Local energies of the spin-(1, ½) XYZ chain with single-ion anisotropy

Each cell n ∈ ℤ has spins aₙ and bₙ of lengths 1 and ½ (ħ = 1), and

H = Σₙ [aˣₙbˣₙ + bˣₙaˣₙ₊₁ + 0.75 (aʸₙbʸₙ + bʸₙaʸₙ₊₁) − 0.5 [aᶻₙbᶻₙ + bᶻₙaᶻₙ₊₁ + (aᶻₙ)²]].

Bound the ground-state energy per cell, e, by Barta's inequality with Jastrow functions.

Bounds are rounded outwards (lower ones down, upper ones and ⟨H⟩ up), but values after ≈ are rounded to the nearest. Gaps come from the printed bounds.

Turning every aₙ by π about z leaves no positive off-diagonal element. The ground state is then nonnegative, so for any ψ > 0, e is an average of the local energy Hψ/ψ per cell over configurations, and at least its minimum. For spins of length s and z component m, put ψ = φ Π √binomial(2s, s + m). A step from m to m ± 1 then contributes s ∓ m in place of a square root. A pattern lists the sites in the order a₁, b₁, a₂, … and repeats. In patterns, +, 0 and − are m = 1, 0 and −1.

For φ = 1 the local energy is −1.25 on +↑, −1.75 on +↓, −1 on 0↑, −1.5 on +↑+↓ and −1.375 on +↓0↓, and a search of all patterns finds nothing lower than −1.75.

For φ = Πₙ u^((aᶻₙ)²), lowering aᶻₙ and lowering bᶻₙ multiplies φ by u^(−2aᶻₙ + 1); lowering aᶻₙ and raising bᶻₙ, by u^(−2aᶻₙ + 1); lowering bᶻₙ and lowering aᶻₙ₊₁, by u^(−2aᶻₙ₊₁ + 1); lowering bᶻₙ and raising aᶻₙ₊₁, by u^(2aᶻₙ₊₁ + 1) (with the values before the move).

pattern | local energy | at u = 4/3
+↑ | −1 − 0.25u⁻¹ | −1.1875
+↓ | −1.75u⁻¹ | −1.3125
0↑ | −u | −1.3333
+↑+↓ | −0.5 − u⁻¹ | −1.2500
+↓0↓ | −0.875u⁻¹ − 0.5u | −1.3229

Each piece of the local energy depends on at most two consecutive spins, so a configuration is a path through overlapping words, and the lowest is a cycle. The table shows a few, including the lowest from a search of them all, the pattern 0↑, so e ≥ −4/3 ≈ −1.3333.

A matrix-product state of bond dimension 16 gives e ≤ −1.282746. Each row below optimizes one factor for every product of z components of its type and of even degree. Distances count places in the order above. The factors printed above were simplified, so a row of the same type can do better. A gap is the distance to −1.282746 as a fraction of that bound's depth below the infinite-temperature energy of −1/3.

products | factors | e ≥ | gap | some lowest patterns | ⟨H⟩ in ψ | time
one site | 1 | −1.323 | 4.2% | 0↓, −↑ | −1.2802 | 0.01 s
pairs, distance ≤ 1 | 3 | −1.302 | 2.0% | +↑−↓, +↓−↑, 0↑0↓ | −1.28185 | 0.02 s
pairs, distance ≤ 2 | 5 | −1.293 | 1.1% | +↓, −↑, 0↑0↓ | −1.28226 | 0.03 s
pairs, distance ≤ 3 | 7 | −1.2911 | 0.88% | +↓, −↑, 0↑0↓ | −1.28242 | 0.05 s
pairs, distance ≤ 4 | 9 | −1.2904 | 0.81% | +↓, −↑, 0↑0↓ | −1.28248 | 0.3 s
degree ≤ 4, distance ≤ 2 | 9 | −1.2914 | 0.91% | +↑−↓, +↓−↑, 0↑0↓ | −1.28248 | 0.06 s
degree ≤ 4, distance ≤ 3 | 19 | −1.2873 | 0.48% | +↑+↑−↓−↓, +↑+↓−↓−↑, +↑0↑−↓0↓ | −1.28268 | 0.2 s

So local energies and that state give −1.2873 ≤ e ≤ −1.282746. The lower bound comes from the optimized factors of the row “degree ≤ 4, distance ≤ 3”, by a separate certificate that is not printed. For comparison, locally translation-invariant density matrices on six spins give e ≥ −1.282829 (0.4 s), a gap of 0.000083, which is 55 times narrower than the 0.004554 of local energies. Altogether, with those density matrices, −1.282829 ≤ e ≤ −1.282746.